The order of the levels of a Coulomb-plus-logarithmic potential for strangeonium

In the continuum in three dimensions, H = −2∇² + V(r), in GeV and GeV⁻¹, for two quarks of mass 0.5, with V(r) = −0.3/r + 0.6 ln r. A level's label starts with its number of radial nodes plus one. In what order do the lowest levels come, and how short a proof does each step have?

Bounds are rounded outwards (lower ones down, upper ones up), and each staircase's heights away from the curve that it bounds, sometimes with an extra margin. Gaps between levels come from the printed numbers.

At a fixed energy ε, w = √r times the radial function obeys w″ = Qw in the variable ln r, with Q = (ℓ + ½)² + 0.5r²(V − ε). By Sturm's theorem its zeros count the sector's levels below ε, and raising Q can only remove zeros. So a staircase above Q can prove that one level is below ε, and a staircase below Q that the next is above. The table lists consecutive levels from a validated integration, with the running number of states, not counting spin. It then gives the uncertified kinetic energy, the gap to the next level, between the middles of their intervals and relative to the lower one's kinetic energy, a separating ε, and the fewest steps found for the two staircases, with at most 60 each and round radii.

level | E between | states | ⟨T⟩ | gap | ε | steps
1s | 0.8684 and 0.8685 | 1 | 0.363 | 115% | 1.1 | 6 + 3
1p | 1.2871 and 1.2872 | 4 | 0.330 | 37% | 1.35 | 10 + 16
2s | 1.4102 and 1.4103 | 5 | 0.331 | 36% | 1.49 | 14 + 7
1d | 1.5301 and 1.5302 | 10 | 0.320 | 26% | 1.56 | 14 + 12
2p | 1.6130 and 1.6131 | 13 | 0.320 | 26% | 1.65 | 22 + 26
3s | 1.69480 and 1.69481 | 14 | 0.320 | 2.4% | – | none found
1f | 1.70248 and 1.70249 | 21 | 0.315 | 20% | 1.73 | 12 + 14
2d | 1.7647 and 1.7648 | 26 | 0.315 | 20% | 1.8 | 17 + 30
3p | 1.8266 and 1.8267 | 29 | 0.315 | – | – | –

Two of these pairs of staircases are written out below. On a step of height ±k², let a be k times its length in ln r. Then y = w′/w becomes k(y + k tanh a)/(k + y tanh a) for +k², and k(y − k tan a)/(k + y tan a) for −k². A finite first step starts w at y = k, and the last step adds a zero if it's entered with y < −k. A wall is an infinitely high step, which starts w at zero or ends the count. Each row gives the radius where a step ends, its height (proved in interval arithmetic), a, the new y and the zeros so far. The proof itself uses unrounded a and y.

For 1p < 1.35, Q = 0.075(30 − 2r − 9r² + 4r² ln r), and a staircase above Q must give at least one zero:
r | height | a | y | zeros
1.6 | 2.26 | – | 1.503 | 0
2.4 | 0.65 | 0.3269 | 1.106 | 0
3.1 | −0.48 | 0.1773 | 0.7637 | 0
3.8 | −1.43 | 0.2435 | 0.4028 | 0
4.6 | −2.28 | 0.2885 | −0.04198 | 0
7.3 | −3.03 | 0.8039 | −1.896 | 0
8.7 | −1.02 | 0.1772 | −3.128 | 0
10.5 | 4.03 | 0.3775 | −5.486 | 0
14 | 23.03 | 1.381 | 174.9 | 1
∞ | wall | – | – | 1

For 2s > 1.35, Q = 0.025(10 − 6r − 27r² + 12r² ln r), and a staircase below Q must give at most one zero:
r | height | a | y | zeros
0.24 | 0.15 | – | 0.3873 | 0
0.47 | −0.02 | 0.09505 | 0.2964 | 0
0.68 | −0.22 | 0.1732 | 0.1930 | 0
0.9 | −0.46 | 0.1901 | 0.05924 | 0
1.1 | −0.7 | 0.1679 | −0.08159 | 0
1.35 | −1.02 | 0.2068 | −0.2986 | 0
1.6 | −1.36 | 0.1981 | −0.5616 | 0
1.95 | −1.85 | 0.2691 | −1.057 | 0
2.35 | −2.42 | 0.2903 | −1.909 | 0
3 | −3.31 | 0.4443 | −5.545 | 0
8 | −5.6 | 2.321 | −0.8555 | 1
9.1 | −4.23 | 0.2650 | −1.593 | 1
10.5 | −2.16 | 0.2103 | −2.481 | 1
12 | 2.02 | 0.1898 | −3.293 | 1
14.5 | 8.59 | 0.5546 | −4.187 | 1
∞ | 24.82 | – | k ≈ 4.982 | 1

For 1d < 1.56, Q = 6.25 − 0.15r − 0.78r² + 0.3r² ln r, and a staircase above Q must give at least one zero:
r | height | a | y | zeros
2.45 | 6.26 | – | 2.502 | 0
3.4 | 2.82 | 0.5503 | 1.915 | 0
4.2 | 0.97 | 0.2081 | 1.513 | 0
4.9 | −0.54 | 0.1133 | 1.158 | 0
5.6 | −1.76 | 0.1771 | 0.7963 | 0
6.3 | −2.84 | 0.1985 | 0.4176 | 0
7.2 | −3.73 | 0.2579 | −0.08686 | 0
9.6 | −4.54 | 0.6130 | −1.632 | 0
11 | −2.73 | 0.2249 | −2.597 | 0
12 | −0.52 | 0.06274 | −3.416 | 0
13.5 | 4.38 | 0.2465 | −4.805 | 0
15.5 | 14.08 | 0.5184 | −7.739 | 0
20 | 50.74 | 1.816 | 32.37 | 1
∞ | wall | – | – | 1

For 2p > 1.56, Q = 0.03(75 − 5r − 26r² + 10r² ln r), and a staircase below Q must give at most one zero:
r | height | a | y | zeros
1.2 | 1.02 | – | 1.010 | 0
1.8 | 0.02 | 0.05734 | 0.7225 | 0
2.3 | −0.9 | 0.2325 | 0.4218 | 0
2.8 | −1.87 | 0.2690 | 0.04127 | 0
3.3 | −2.84 | 0.2769 | −0.4346 | 0
4 | −4.18 | 0.3933 | −1.407 | 0
4.9 | −5.77 | 0.4875 | −3.888 | 0
11 | −9 | 2.426 | −0.6018 | 1
12.5 | −6.74 | 0.3319 | −1.626 | 1
14.5 | −3.11 | 0.2617 | −2.788 | 1
17.5 | 4.75 | 0.4099 | −3.857 | 1
∞ | 23.71 | – | k ≈ 4.869 | 1